Anisotropic three-photon Rabi model with a Kerr term: lowest level of a sector

A doublet (σz = ±1, σ₊ = σ₋† = |↑⟩⟨↓|) couples to an untruncated oscillator a. In units of a's quantum,
H = a†a + 0.1σz + 0.02a†²a² + 0.05(a³σ₊ + a†³σ₋) + 0.02(a†³σ₊ + a³σ₋).
Enclose the lowest energy E among the states that H connects to |1,↓⟩ (one quantum).

Bounds and percentage ranges are rounded outwards (lower ends down, upper ends up). Gaps, misses and percentage errors come from the printed numbers.

a³σ₊ annihilates |1,↓⟩, and a†³σ₊ and a†³σ₋ alternately generate |1,↓⟩, |4,↑⟩, |7,↓⟩, |10,↑⟩, |13,↓⟩, …. In this chain d(n) = ⟨n|H|n⟩ and β(n) = ⟨n−1|H|n⟩², counting sites from 0.
|6j+1,↓⟩: d(2j) = (6j+1) − 0.1 + 0.02(6j+1)(6j) = 0.72j² + 6.12j + 0.9, β(2j) = 0.0025(6j+1)(6j)(6j−1).
|6j+4,↑⟩: d(2j+1) = (6j+4) + 0.1 + 0.02(6j+4)(6j+3) = 0.72j² + 6.84j + 4.34, β(2j+1) = 0.0004(6j+4)(6j+3)(6j+2).
Thus d = 0.9, 4.34, 7.74, 11.9, 16.02, 20.9, 25.74, 31.34, … and β = 0, 0.0096, 0.525, 0.288, 4.29, 1.344, 14.535, 3.696, ….

For any weight q > 0, a link can lower the energy by at most qψ(n)² + (β/q)ψ(n−1)², by a completed square. So H ≥ diag R, with R(n) = d(n) − q(n) − β(n+1)/q(n+1) and q(0) = 0. The weights q(2j) = 0.02(6j+1)(6j) and q(2j+1) = 0.02(6j+4)(6j+3) give
R(2j) = 0.72j² + 6.12j + 0.9 − 0.02(6j+1)(6j) − 0.02(6j+2) = 5.88j + 0.86,
R(2j+1) = 0.72j² + 6.84j + 4.34 − 0.02(6j+4)(6j+3) − 0.125(6j+5) = 5.25j + 3.475.
So R = 0.86, 3.475, 6.74, 8.725, 12.62, … and E ≥ R(0) = 0.86.

Now keep sites 0 to 3 exact. Beyond site 3, R(n) ≥ R(4) = 12.62 ≥ x = 0.897, so there the pivots of H − x, eliminated inwards by p(n) = d(n) − x − β(n+1)/p(n+1), are at least q(n). From q(4) = 3.12, rounding down:
p(3): 11.003 − 4.29/3.12 → 9.628
p(2): 6.843 − 0.288/9.628 → 6.813
p(1): 3.443 − 0.525/6.813 → 3.3659
p(0): 0.003 − 0.0096/3.3659 → 0.0001
All are positive, so E ≥ 0.897. The state ψ = (100, −3) has Σψ² = 10009 and Σdψ² = 9000 + 39.06 = 9039.06, and the links subtract 2(300√0.0096) ≥ 58.7, so ⟨H⟩ ≤ (9039.06 − 58.7)/10009 ≤ 0.8973.

The coupling lowers the level by S = d(0) − E ≈ 0.00285. Each row is a separate certificate, whose pivots keep more digits than the worked ones.
last site kept | lower (pivots) | upper (chain cut there) | gap/S | time
1 | 0.89659 | 0.89722 | 0.22 | 7 ms
2 | 0.8971465 | 0.8971481 | 5.6e-4 | 8 ms
3 | 0.897147774 | 0.897147811 | 1.3e-5 | 5 ms

The bound 0.86 misses by 1303% of S, of which 6.1% is ⟨R⟩ − R(0) and 93.9% the dropped squares. Uncertified, ⟨a†a⟩ ≈ 1.00 and ⟨σz⟩ ≈ −0.998.

Second-order perturbation theory about site 0 gives 0.9 − 0.0096/3.44 ≈ 0.8972093, which is too high by 2.2% of S. Fourth order adds (0.0096/3.44²)(0.0096/3.44 − 0.525/6.84) ≈ −0.0000600, and the sum, 0.8971493, is too high by 0.052% to 0.054% of S. Without the odd links (rotating-wave approximation) the lowest level is the unpaired |1,↓⟩, at 0.9, which is too high by 100% of S.

With the couplings scaled by λ, new round weights, and the miss and S taken from each row's upper bound:
λ | bound from the least R | E | its miss/S
0.25 | 0.897500 | [0.899825, 0.899826] | 1337%
0.5 | 0.890000 | [0.899298, 0.899299] | 1327%
1.5 | 0.81000 | [0.89339, 0.89340] | 1264%
2 | 0.7400 | [0.8877, 0.8878] | 1211%
3 | −1.3330 | [0.8685, 0.8686] | 7011%